Delsarte–Yudin bounds for 36 particles on a circle with the double-Gaussian potential exp(−2.5r²) − 0.25 exp(−0.625r²)

N = 36 classical particles lie on the unit circle in ℝ², and r is the chord between two. The energy E sums exp(−2.5r²) − 0.25 exp(−0.625r²) over all 630 pairs, and E₀ is its minimum. Particles may coincide.

Bounds are rounded outwards (lower ones down, upper ones up). Gaps and the slack on the trial come from the printed bounds.

Write exp(−2.5r²) − 0.25 exp(−0.625r²) as f(t), with t = x·y = 1 − r²/2. For a pair at the angle θ put P_k(t) = cos kθ. By the addition theorem, each structure factor S_k = 1 + (1/18) Σ_pairs P_k(t) is a sum of squares. For h = Σ c_k P_k,
E = 648 c₀ − 18 h(1) + Σ_pairs (f − h) + 18 Σ_(k≥1) c_k S_k,
so E₀ ≥ 648 c₀ − 18 h(1) if h ≤ f and c₁, c₂, … ≥ 0. Numerically f = 0.0811 + 0.220 P₁ + 0.204 P₂ + 0.133 P₃ + 0.0679 P₄ + 0.0290 P₅ + 0.0107 P₆ + 0.00346 P₇ + 0.000999 P₈ + … No coefficient with 1 ≤ k ≤ 20 is below −10⁻⁵.

Linear programs find h, and interval arithmetic proves h ≤ f. The dual optimum (uncertified) gives a particle w partners at each contact point t, and its first negative S_k shows the least degree worth trying next.
degree | t (w) with w ≥ 0.01 | f(t) | lower bound | next S_k ≤ −0.002 (k ≤ 36) | seconds
1 | 0.261 (35) | −0.074 | −46.9 | S₂ = −29 | 0.01
2 | −1 (11.9), 0.471 (23.1) | −0.02, −0.058 | −28.6 | S₃ = −34 | 0.03
3 | −0.712 (17.8), 0.681 (17.2) | −0.029, 0.035 | 1.5 | S₄ = −34 | 0.07
4 | −1 (7.2), −0.318 (14.3), 0.787 (13.6) | −0.02, −0.047, 0.153 | 22.6 | S₅ = −34 | 0.03
5 | −0.868 (11.9), −0.011 (11.9), 0.846 (11.2) | −0.024, −0.064, 0.257 | 32.95 | S₆ = −34 | 0.07
7 | −0.925 (9), −0.388 (8.9), 0.37 (8.9), 0.908 (8.2) | −0.022, −0.043, −0.071, 0.408 | 38.467 | S₈ = −34 | 0.03
9 | −0.951 (7.2), −0.591 (7.2), −0.008 (7.1), 0.576 (7.1), 0.937 (6.4) | −0.022, −0.034, −0.064, −0.027, 0.499 | 39.0054 | S₁₀ = −33 | 0.04
12 | −1 (2.8), …, −0.126 (5.5), 0.346 (5.5), 0.737 (5.4), 0.959 (4.8) | −0.02, …, −0.058, −0.072, 0.089, 0.577 | 39.040703 | S₁₃ = −33 | 0.04
36 | −0.999 (1), …, 0.967 (1.3), 0.977 (0.32), 0.979 (0.28), 0.989 (0.9) | −0.021, …, 0.608, 0.648, 0.657, 0.7 | 39.040990 | – | 0.02

The best of 300 descents has, numerically, 36 inequivalent sites, with t from −1 to 0.986. Its S_k start 0, 0, 0, 0, 0, 0, 0, 0. Its verified energy gives 39.040990 ≤ E₀ ≤ 39.040991. Random positions average 51.08, so the correlation energy (the amount that the upper bound saves) is 12.04. Relative to the correlation energy, the gap is 714% at degree 1, 562% at 2, 312% at 3, 137% at 4, 51% at 5, 4.8% at 7, 0.30% at 9, 0.0024% at 12 and under 0.0001% at 36.

A short certificate is exactly
h = 0.08101 + 0.21971 P₁ + 0.20408 P₂ + 0.13278 P₃ + 0.06784 P₄ + 0.02894 P₅ + 0.01065 P₆ + 0.00344 P₇ + 0.00098 P₈ + 0.00024 P₉,
with h ≤ f proved on 18 subintervals. It has h(1) = 0.74967 against f(1) = 0.75, so E₀ ≥ 39.0004. Its slack on the trial is 0.0406. From unrounded values, the S_k supply under 0.1% of that. The table shares out the rest, assigning the trial's pairs to the nearest local minimum of f − h.
t | P₁, P₂, P₃, P₄, P₅, P₆, P₇, P₈, P₉ | f | h | pairs | share of slack
−0.953 | −0.953, 0.816, −0.603, 0.333, −0.032, −0.273, 0.551, −0.778, 0.932 | −0.021706 | −0.021706 | 148 | 17.3%
−0.578 | −0.578, −0.332, 0.962, −0.78, −0.06, 0.849, −0.922, 0.216, 0.672 | −0.034403 | −0.034415 | 122 | 16.2%
−0.001 | −0.001, −1, 0.003, 1, −0.005, −1, 0.007, 1, −0.009 | −0.064832 | −0.064844 | 108 | 13.4%
0.578 | 0.578, −0.332, −0.962, −0.78, 0.06, 0.849, 0.922, 0.216, −0.672 | −0.026282 | −0.026291 | 108 | 16.3%
0.937 | 0.937, 0.756, 0.48, 0.143, −0.212, −0.54, −0.8, −0.959, −0.998 | 0.498721 | 0.498716 | 144 | 36.8%

The same h gives E₀ ≥ 0.040505N² − 0.374835N for every N.
N | lower | upper
34 | 34.0793 | 34.1153
35 | 36.4994 | 36.5376
36 | 39.0004 | 39.040991
37 | 41.5824 | 41.6255
38 | 44.2454 | 44.2911